The hyperfine ground state of a colour centre with 19 nuclei

A spin 1, S₁, has H = Σ A S₁·I (model values, MHz) with 1 × ²⁹Si (I = 1/2, A = 60), 6 × ¹³C (I = 1/2, A = 24), 2 × ¹³C (I = 1/2, A = 12), 3 × ¹³C (I = 1/2, A = 8), 1 × ¹³C (I = 1/2, A = 4) and 6 × ¹³C (I = 1/2, A = −50). Bound the lowest energy E₀.

Bounds are rounded outwards (lower ones down, upper ones up), term by term in the sums for δ. Errors come from the printed bounds.

E₀ is at least the sum of the minima of H's parts, and for spins a ≤ b a dot product lies between −a(b+1) and ab. Nucleus by nucleus, E₀ ≥ −60×(1/2)×(1 + 1) − 6×24×(1/2)×(1 + 1) − 2×12×(1/2)×(1 + 1) − 3×8×(1/2)×(1 + 1) − 4×(1/2)×(1 + 1) − 6×50×1×(1/2) = −406.

Call the groups' total spins S₂ to S₇. A star of bonds has no sign problem, so by Perron–Frobenius the ground state has each at its largest size, K = 1/2 for S₂, 6×1/2 = 3 for S₃, 2×1/2 = 1 for S₄, 3×1/2 = 3/2 for S₅, 1/2 for S₆ and 6×1/2 = 3 for S₇. Lieb–Mattis gives its total spin, S = |1/2 + 3 + 1 + 3/2 + 1/2 − 3 − 1| = 5/2. The collinear state gives E₀ ≤ −1×(60×1/2 + 24×3 + 12×1 + 8×3/2 + 4×1/2 + 50×3) = −278, and group by group E₀ ≥ −60×(1/2)×(1 + 1) − 24×1×(3 + 1) − 12×1×(1 + 1) − 8×1×(3/2 + 1) − 4×(1/2)×(1 + 1) − 50×1×3 = −354.

Slice the couplings into nested layers, each with one coupling to a sum of spins S(…):
  36 S₁·S₂ ≥ −36×(1/2)×(1 + 1) = −36
  12 S₁·S(2,3) ≥ −12×1×(7/2 + 1) = −54
  4 S₁·S(2,3,4) ≥ −4×1×(9/2 + 1) = −22
  4 S₁·S(2,3,4,5) ≥ −4×1×(6 + 1) = −28
  4 S₁·S(2…6) ≥ −4×1×(13/2 + 1) = −30
  −50 S₁·S₇ ≥ −50×1×3 = −150
So E₀ ≥ −320.

The negative couplings give at least −150, and the positive ones can be treated better. Split S₁ into 2 spins 1/2, and minimize each alone. For spin 1/2 and A > 0 the ground state has every group up and the central spin down, mixed with single flip-flops. Its energy is −ΣAK/2 − δ, where the secular equation reads δ = Σ A²K/(2ΣAK + 2δ − A). Here 2ΣAK = 256 and A²K = 60²×1/2 = 1800, 24²×3 = 1728, 12²×1 = 144, 8²×3/2 = 96, 4²×1/2 = 8. The right side falls with δ, so upper and lower bounds alternate, starting from half the largest A:
  δ ≤ 30 gives δ ≥ 1800/256 + 1728/292 + 144/304 + 96/308 + 8/312 ≥ 7.03 + 5.91 + 0.47 + 0.31 + 0.02 = 13.74
  δ ≥ 13.74 gives δ ≤ 1800/223.48 + 1728/259.48 + 144/271.48 + 96/275.48 + 8/279.48 ≤ 8.06 + 6.66 + 0.54 + 0.35 + 0.03 = 15.64
  δ ≤ 15.64 gives δ ≥ 1800/227.28 + 1728/263.28 + 144/275.28 + 96/279.28 + 8/283.28 ≥ 7.919 + 6.563 + 0.523 + 0.343 + 0.028 = 15.376
  δ ≥ 15.376 gives δ ≤ 1800/226.752 + 1728/262.752 + 144/274.752 + 96/278.752 + 8/282.752 ≤ 7.939 + 6.577 + 0.525 + 0.345 + 0.029 = 15.415
So E₀ ≥ −150 − 2×(256/4 + 15.415) = −308.83.

From above, couple spins of sizes a and b to c (a ⊗ b → c), step by step. In a coupled state Sᵢ acts as gᵢS(X) (projection theorem), with g = 1 at first. Joining X to Y adds the energy G times the product S(X)·S(Y), where G = Σ A gᵢgⱼ over the bonds between them:
  Align S(1,7) to 4: g = 1/4 for spin 1 and 3/4 for spin 3, inner bonds −50×3 = −150.
  Align S(3,4,5) to 11/2: g = 2/11 for spin 1, 3/11 for spin 3/2 and 6/11 for spin 3.
  S(1,7) with S₂, 4 ⊗ 1/2 → 7/2: product (15.75 − 20 − 0.75)/2 = −2.5, G = 60×(1/4) = 15, energy −37.5; g scales by (20 − 2.5)/15.75 = 10/9 and −1/9.
  S(1,2,7) with S(3,4,5), 7/2 ⊗ 11/2 → 2: product (6 − 15.75 − 35.75)/2 = −22.75, G = 24×(5/18)×(6/11) + 12×(2/11)×(5/18) + 8×(3/11)×(5/18) = 160/33, energy −3640/33; g scales by (15.75 − 22.75)/6 = −7/6 and 13/6.
  S(1…5,7) with S₆, 2 ⊗ 1/2 → 5/2: product (8.75 − 6 − 0.75)/2 = 1, G = 4×(−35/108) = −35/27, energy −35/27.
So E₀ ≤ −150 − 37.5 − 3640/33 − 35/27 < −299.09, with S = 5/2.

Diagonalizing 634 states certifies −303.14 ≤ E₀ ≤ −303.13 MHz. Measured from the upper end, and relative to the 25.13 that it gains below the collinear state, the errors are 409% for nuclei, 202% for groups, 67% for layers, 23% for δ and 16% for the coupled state. At total Sᶻ = 5/2, ⟨Sᶻ⟩ ≈ −0.655 for S₁, 0.323 for S₂, 2.220 for S₃, 0.835 for S₄, 1.337 for S₅, 0.479 for S₆ and −2.039 for S₇.